Sum-rule bounds on the Van Vleck susceptibility of CCl⁺

CCl⁺ has a bond of 1.54 Å, with z pointing from C to Cl. Ĥ is the Coulomb Hamiltonian of 8 electrons (14 more are frozen) in 8 orbitals: 6σ² 2π⁴ 7σ² of Hartree–Fock (RHF) in aug-cc-pVDZ, and the 4 virtual combinations spanning their coupled response to a magnetic field along x. Its rounded integrals define a finite-basis problem, not the continuum one. Energies are in Eh, with totals counted from E(RHF) = −496.912 Eh. The Fock levels are 6σ −1.125 (65% on Cl), 2π −0.874 (84% on Cl), 7σ −0.838 (82% on C), v₁ −0.253 (83% on C), v₂ 0.086 (51% on C), v₃ 0.367 and v₄ 0.566. Percentages are uncertified weights of orbitals on atoms and, below, of vectors in excitations i → a of the RHF determinant (only the largest are listed).

ψ is the lowest of 480 ¹A₁ states (in C₂v). An excited state n, at ω above it, has strength s = |⟨n|L_x|ψ⟩|², with the electrons' angular momentum taken about the centre of nuclear charge. Bound ξ_xx = ½Σs/ω in atomic units, from the sums m_k = Σsωᵏ, which are expectation values in ψ, and a sharp floor under ω. Bounds are rounded outwards. Widths are taken from the printed bounds; other table entries, intermediate steps and diagnostics use unrounded values.

L_x takes ψ into 444 excited ¹B₂ states, as 63% 7σ → v₁, 11% 7σ → v₃ and 11% 2π → v₂. The lowest (95% 7σ → v₁) has ω ≥ Δ = 0.218. Both ψ and Δ come from an untimed diagonalization, and are then verified. The sums are m₀ = 5.28062, m₁ = 2.65077, m₂ = 2.06045 and m₃ = 2.04019. Putting every ω at Δ gives Unsöld's ξ_xx ≤ ½m₀/Δ = 2.6403/0.218 ≈ 12.2. The mean is a₁ = m₁/m₀ = 0.50198, so by convexity ξ_xx ≥ 2.6403/0.50198 ≈ 5.25. With the variance b₁² = m₂/m₀ − a₁² ≈ 0.13820, the worst case is a 2×2 matrix with elements a₁, b₁ and a* that has one level at Δ. That needs a* = 0.218 + 0.13820/(0.50198 − 0.218) ≈ 0.7047, so ξ_xx ≤ 2.6403/(0.50198 − 0.13820/0.7047) ≈ 8.64. From m₃ the true element is a₂ ≈ 0.8763, and 2.6403/(0.50198 − 0.13820/0.8763) ≈ 7.66 is a lower bound again. In general the sums through m_2k fix k Lanczos steps, and ξ_xx = ½m₀/(a₁ − b₁²/(a₂ − b₂²/…)). As the derivatives of 1/ω alternate in sign, this is too low when cut off after a_k (Gauss), and too high when closed by the a* that puts a pole at Δ (Radau):
k | a_k | b_k | a* | ξ_xx ≥ | ≤ | width/middle
1 | 0.5020 | 0.3718 | 0.7047 | 5.25 | 8.64 | 49%
2 | 0.8763 | 0.3799 | 1.059 | 7.66 | 8.38 | 9.0%
3 | 1.381 | 0.6192 | 1.408 | 8.17 | 8.34 | 2.1%
4 | 1.861 | 0.7561 | 1.477 | 8.288 | 8.327 | 0.47%
5 | 2.121 | 0.9341 | 1.574 | 8.312 | 8.324 | 0.14%
6 | 2.675 | 1.162 | 1.443 | 8.3176 | 8.3219 | 0.052%
7 | 2.890 | 1.489 | 1.751 | 8.3191 | 8.3211 | 0.024%

The 7 steps take 1 ms. At k = 2, Gauss puts the rounded strengths 3.828 at 0.273 and 1.453 at 1.105, and Radau 3.101 at 0.218, 1.797 at 0.796 and 0.382 at 1.423. The uncertified spectrum's main lines are 3.04 at 0.219 (95% 7σ → v₁), 0.542 at 0.622 (75% 2π → v₂) and 0.845 at 0.865 (88% 7σ → v₃). Radau's pole at Δ gives 85% of its bound, and the real level 83% of ξ_xx. The upper side has 8.0% of the unrounded slack.

For comparison, coupled Hartree–Fock with all electrons and all of aug-cc-pVDZ gives ξ_xx = 10.7 (uncertified).

Changing C–Cl from 1.54 Å, with new orbitals:
C–Cl | Δ | m₀ | a₁ | b₁ | ξ_xx at k = 1 | at k = 7
1.30 Å | 0.226 | 4.372 | 0.5665 | 0.395 | [3.85, 6.46] | [6.1496, 6.1512]
1.80 Å | 0.185 | 6.150 | 0.4647 | 0.386 | [6.61, 11.97] | [11.1052, 11.1089]

So ξ_xx rises at each step from 1.30 Å to 1.80 Å.